Free energy of the Ising antiferromagnet on the dice lattice

The infinite dice lattice has sites A, B and C in each cell (x,y). The bonds are A–B, A–B(−1,0), A–B(0,−1), B–C, B–C(−1,0), B–C(0,−1) and their translates, where a bare letter means cell 0. Each site has a spin + or −, and δᵢⱼ is 1 for equal spins and 0 otherwise. The Boltzmann weight has a factor (1/2)^δᵢⱼ for each bond. Up to a shift of the energy's zero, that is H = −ΣJσᵢσⱼ with βJ = −0.347. Z sums these weights on a box of N sites with free boundaries. Bound p = lim (ln Z)/N, which is −βf per site.

Bounds are rounded outwards (lower ones down, upper ones up). Gaps and percentages come from the printed numbers.

Give the states +, − independent probabilities (13/15, 2/15) on A and C; (1/22, 21/22) on B. By Gibbs–Bogoliubov, p is at least any state's entropy plus its mean log weight, here 0.3234 + (1/3) ln(1/2), so p ≥ 0.0923.

Order the sites by y, then x, then letter, and write the weight as a product of one factor W per site, which depends on that site and on a few earlier ones, its shield. Summing over the last site turns its W into a number R(shield), and so on backwards, so each site multiplies Z by between min R and max R. Moving a positive factor from some sites in one W to their translates in another leaves p unchanged, and can make R more even. Each site is numbered 0, and its shield 1, 2, … is the first k of its list, but always includes those before the semicolon, with which it interacts.
A: B(−1,0), B(0,−1); C(−1,0), C(0,−1), B(1,−1), C(1,−1), B(2,−1), C(2,−1), C(−2,0), B(3,−1), B(−2,0)
B: A, C(−1,0), C(0,−1); B(1,−1), C(1,−1), B(2,−1), B(−1,0), C(2,−1), C(−2,0), B(3,−1), B(−2,0)
C: B; C(1,−1), B(2,−1), B(1,−1), C(2,−1), C(−1,0), B(3,−1), B(−1,0), C(3,−1), C(−2,0), B(4,−1)
Shield states are listed up to reversing all spins.

With nothing moved, only the sites that interact with site 0 matter.
A: W = (1/2)^(δ₀₁ + δ₀₂), so R(++) = 1/4 + 1 = 5/4, R(+−) = 2×1/2 = 1.
B: W = (1/2)^(δ₀₁ + δ₀₂ + δ₀₃), so R(+++) = 1/8 + 1 = 9/8, R(++−) = R(+−+) = R(+−−) = 1/4 + 1/2 = 3/4.
C: W = (1/2)^δ₀₁, and R = 1/2 + 1 = 3/2 always.
Hence 1 × 3/4 × 3/2 ≤ e^(3p) ≤ 5/4 × 9/8 × 3/2, and 0.039 ≤ p ≤ 0.249.

At k = 3, move factors from 1,2 of B to 0,3 of A and 2,3 of B to 0,2 of C.
A: W = (1/2)^(δ₀₁ + δ₀₂) · (5/4)^δ₀₃, so R(+++) = 5/16 + 1 = 21/16, R(++−) = 1/4 + 5/4 = 3/2, R(+−+) = R(+−−) = 5/8 + 1/2 = 9/8.
B: W = (1/2)^(δ₀₁ + δ₀₂ + δ₀₃) · (4/5)^(δ₁₂ + δ₂₃), so R(+++) = 2/25 + 16/25 = 18/25, R(++−) = R(+−−) = 1/5 + 2/5 = 3/5, R(+−+) = 1/4 + 1/2 = 3/4.
C: W = (1/2)^δ₀₁ · (5/4)^δ₀₂, so R(+++) = R(++−) = 5/8 + 1 = 13/8, R(+−+) = R(+−−) = 1/2 + 5/4 = 7/4.
Hence 9/8 × 3/5 × 13/8 ≤ e^(3p) ≤ 3/2 × 3/4 × 7/4, and 0.030 ≤ p ≤ 0.226.

At k = 4, move factors from 1,2 of A to 0,4 of B; 1,3 of A to 1,0 of C; 1,2 of B to 0,3 of A; 1,3 of B to 0,4 of A; 2,3 of B to 0,2 of C and 2,4 of B to 0,3 of C.
A: W = (1/2)^(δ₀₁ + δ₀₂) · (4/5)^δ₁₂ · (10/9)^δ₁₃ · (11/9)^δ₀₃ · (7/6)^δ₀₄, so R(++++) = 293/243, R(+++−) = 106/81, R(++−+) = 109/90, R(++−−) = 181/135, R(+−++) = 385/486 + 5/9 = 655/486, R(+−+−) = 215/162, R(+−−+) = 7/12 + 11/18 = 43/36, R(+−−−) = 131/108.
B: W = (1/2)^(δ₀₁ + δ₀₂ + δ₀₃) · (5/4)^δ₀₄ · (9/11)^(δ₁₂ + δ₂₃) · (6/7)^δ₁₃ · (19/18)^δ₂₄, so R(++++) = 0.0946 + 0.6057 = 0.7003, R(+++−) = 0.07172 + 0.71724 ≈ 0.7890, R(++−+) = R(+−−−) = 0.2699 + 0.4318 = 0.7017, R(++−−) = R(+−−+) = 0.2045 + 0.5114 = 0.7159, R(+−++) = 0.26786 + 0.42857 ≈ 0.6964, R(+−+−) = 0.2262 + 0.5655 = 0.7917.
C: W = (1/2)^δ₀₁ · (9/10)^δ₀₁ · (11/9)^δ₀₂ · (18/19)^δ₀₃, so R(++++) = R(+++−) = 0.521 + 1 = 1.521, R(++−+) = R(++−−) = 0.550 + 0.947 = 1.497, R(+−++) = R(+−+−) = 0.4263 + 1.2222 ≈ 1.649, R(+−−+) = R(+−−−) = 0.450 + 1.158 = 1.608.
Hence, rounding outwards, 43/36 × 0.6964 × 1.497 ≤ e^(3p) ≤ 655/486 × 0.7917 × 1.649, and 0.073 ≤ p ≤ 0.189.

Next, arbitrary moved factors are optimized for each side separately, the lower one by a local search. The upper bound is then the Markov entropy decomposition, which replaces the entropy per site by that of a site given its shield. Gaps are relative to Δ = p, the gain over uniformly random states, which is 0.135 at the midpoint of the best bounds.
k | shield states | p ≥ | p ≤ | gap/Δ | time
1 | 7 | 0.105 | 0.249 | 107% | 0.1 s
2 | 8 | 0.107 | 0.210 | 76% | 0.2 s
3 | 12 | 0.110 | 0.202 | 68% | 0.2 s
4 | 24 | 0.118 | 0.167 | 36% | 0.2 s
5 | 48 | 0.122 | 0.152 | 22% | 0.2 s
7 | 192 | 0.127 | 0.144 | 13% | 0.4 s
9 | 768 | 0.1302 | 0.1400 | 7.3% | 4 s
11 | 3,072 | 0.1321 | 0.1382 | 4.5% | 19 s

Adding C(0,−1) for A, B(1,−1) for B and B(1,−1) for C at k = 4 divides the gap by 1.9, while adding C(−1,0) for A and B(2,−1) for C at k = 3 removes 11% of it. The Bethe approximation, 0.1203, lies 8.7% of Δ below the best lower bound. At k = 7, the upper bound is 0.249 with nothing moved, no better with one-site factors, 0.146 with pairs, no better with triples and 0.144 with four-site factors, as with all factors.

The local distribution that attains the k = 11 upper bound has, uncertified, ⟨δᵢⱼ⟩ = 0.263, against 0.167 in the product state. With the weight (1/2)^(δᵢⱼ) changed to w^(δᵢⱼ), the bounds on p are these.
w | product state ≥ | k = 7 ≥ | k = 7 ≤
1/5 | 0.005 | 0.00536 | 0.00549
1/3 | 0.024 | 0.0260 | 0.0302
2/5 | 0.043 | 0.047 | 0.062
1/2 | 0.092 | 0.127 | 0.144
3/5 | 0.186 | 0.2493 | 0.2537
2/3 | 0.287 | 0.3296 | 0.3310
4/5 | 0.470 | 0.482550 | 0.482618